23 free fermions in a nonomino

· · · A ·
· · B C ·
D E F G H
I · · · ·

A to I are unit squares. Spinless fermions fill the lowest 23 levels λₙ of the continuum −∇² in their union, which has hard walls. Bound each level and the total energy. How sharp is Yang's inequality?

Bounds are rounded outwards (lower ones down, upper ones up). Gaps and percentages come from the printed bounds.

With area 9, the Li–Yau bound on the sum is 2π×23²/9 ≥ 369.3. Cutting the region into rectangles, and freeing each side that isn't entirely wall, lowers every level. A rectangle's levels are π² times the sum of (half-waves/length)² along x and y:

piece | size | hard on | levels/π²
A | 1×1 | left, right, top | 1 + (1/2)² = 5/4; 1 + (3/2)² = 13/4; too high: 2² + (1/2)² = 17/4
BC | 2×1 | left, right | (1/2)² + 0 = 1/4; 1 + 0 = 1; (1/2)² + 1 = 5/4; 1 + 1 = 2; (3/2)² + 0 = 9/4; (3/2)² + 1 = 13/4; too high: 2² + 0 = 4
DI | 1×2 | left, bottom, top | (1/2)² + (1/2)² = 1/2; (1/2)² + 1 = 5/4; (1/2)² + (3/2)² = 5/2; (3/2)² + (1/2)² = 5/2; (3/2)² + 1 = 13/4; too high: (1/2)² + 2² = 17/4
E | 1×1 | bottom, top | 0 + 1 = 1; 1 + 1 = 2; too high: 0 + 2² = 4
FG | 2×1 | bottom | 0 + (1/2)² = 1/4; (1/2)² + (1/2)² = 1/2; 1 + (1/2)² = 5/4; 0 + (3/2)² = 9/4; (1/2)² + (3/2)² = 5/2; (3/2)² + (1/2)² = 5/2; 1 + (3/2)² = 13/4; too high: 2² + (1/2)² = 17/4
H | 1×1 | right, bottom, top | (1/2)² + 1 = 5/4; (3/2)² + 1 = 13/4; too high: (1/2)² + 2² = 17/4

Hard partitions raise every level:

piece | size | levels/π²
A, E, H | 1×1 | 1 + 1 = 2; 1 + 2² = 5; 2² + 1 = 5; too high: 2² + 2² = 8
BCFG | 2×2 | (1/2)² + (1/2)² = 1/2; (1/2)² + 1 = 5/4; 1 + (1/2)² = 5/4; 1 + 1 = 2; (1/2)² + (3/2)² = 5/2; (3/2)² + (1/2)² = 5/2; 1 + (3/2)² = 13/4; (3/2)² + 1 = 13/4; (1/2)² + 2² = 17/4; 2² + (1/2)² = 17/4; (3/2)² + (3/2)² = 9/2; 1 + 2² = 5; 2² + 1 = 5; too high: (3/2)² + 2² = 25/4
DI | 1×2 | 1 + (1/2)² = 5/4; 1 + 1 = 2; 1 + (3/2)² = 13/4; 2² + (1/2)² = 17/4; 1 + 2² = 5; 2² + 1 = 5; too high: 2² + (3/2)² = 25/4

Crouzeix–Raviart levels μₙ on triangles of diameter at most h give 1/λₙ ≤ 1/μₙ + (0.1893h)² (Liu). This proves λ₂₉ ≥ 51.5, which lets the Lehmann–Goerisch method turn 28 piecewise polynomial Ritz functions into lower bounds. Level by level, there are four lower bounds and two upper ones:

n | ≥ cut | ≥ enclosing 5×4 box | ≥ Liu | ≥ Lehmann | ≤ Ritz | ≤ partitioned
1 | 2.46 | 1.01 | 4.29 | 4.3185 | 4.3186 | 4.94
2 | 2.46 | 2.19 | 8.94 | 9.0338 | 9.0339 | 12.34
3 | 4.93 | 2.86 | 9.77 | 9.8673 | 9.8674 | 12.34
4 | 4.93 | 4.04 | 10.01 | 10.1026 | 10.1027 | 12.34
5 | 9.86 | 4.16 | 12.97 | 13.0636 | 13.0638 | 19.74
6 | 9.86 | 5.94 | 14.63 | 14.7280 | 14.7281 | 19.74
7 | 12.33 | 6.02 | 15.17 | 15.2730 | 15.2731 | 19.74
8 | 12.33 | 6.93 | 17.30 | 17.4194 | 17.4195 | 19.74
9 | 12.33 | 7.13 | 19.60 | 19.7392 | 19.7393 | 19.74
10 | 12.33 | 8.78 | 21.53 | 21.7508 | 21.7510 | 24.68
11 | 12.33 | 9.10 | 22.89 | 23.1728 | 23.1730 | 24.68
12 | 19.73 | 10.26 | 25.39 | 25.6735 | 25.6737 | 32.08
13 | 19.73 | 10.48 | 28.45 | 28.7858 | 28.7861 | 32.08
14 | 22.20 | 11.44 | 28.55 | 28.8893 | 28.8896 | 32.08
15 | 22.20 | 11.86 | 30.57 | 31.0172 | 31.0177 | 41.95
16 | 24.67 | 12.33 | 32.87 | 33.4279 | 33.4287 | 41.95
17 | 24.67 | 13.42 | 34.09 | 34.6323 | 34.6331 | 41.95
18 | 24.67 | 14.82 | 36.29 | 37.0090 | 37.0103 | 44.42
19 | 24.67 | 15.42 | 39.43 | 40.1809 | 40.1837 | 49.35
20 | 32.07 | 15.81 | 40.06 | 40.8603 | 40.8635 | 49.35
21 | 32.07 | 16.18 | 41.40 | 42.2483 | 42.2514 | 49.35
22 | 32.07 | 16.67 | 42.77 | 43.5949 | 43.5998 | 49.35
23 | 32.07 | 17.00 | 43.61 | 44.4406 | 44.4482 | 49.35

Below, bracketing sums the cut and partitioned columns, and the finer Liu row and the last row sum theirs. The other rows are separate runs. Rows with a polynomial degree use Lehmann–Goerisch and Ritz, on meshes that are plain or graded towards the re-entrant corners. Liu's totals are compared with the last upper bound.

method | size | total ≥ | total ≤ | gap/upper | time
bracketing | 6 and 5 pieces | 406 | 704 | 42% | –
Liu, h = 0.35 | 396 edges | 483.1 | – | 18% | 50 ms
Liu, h = 0.088 | 6768 edges | 580.5 | – | 1.5% | 1.0 s
degree 2 | 109 functions | no bound, as Ritz value 28 is 57.32 | 631.9 | – | 10 ms
degree 3 | 271 functions | 553 | 594 | 6.9% | 40 ms
degree 3, graded | 679 functions | 567 | 593 | 4.4% | 70 ms
degree 5, graded | 3131 functions | 589.229 | 589.257 | 0.0048% | 0.3 s

In the plane, Yang's second inequality limits each level to three times the mean of those before it. For n = 2 to 23, the Ritz values make that at most 13.0, 20.1, 23.3, 25.0, 27.9, 30.6, 32.8, 35.2, 37.9, 40.6, 43.3, 46.1, 49.2, 51.9, 54.6, 57.5, 60.2, 63.0, 66.1, 68.9, 71.7, 74.3. It comes closest at n = 2, where Lehmann's bound is 69% of the limit.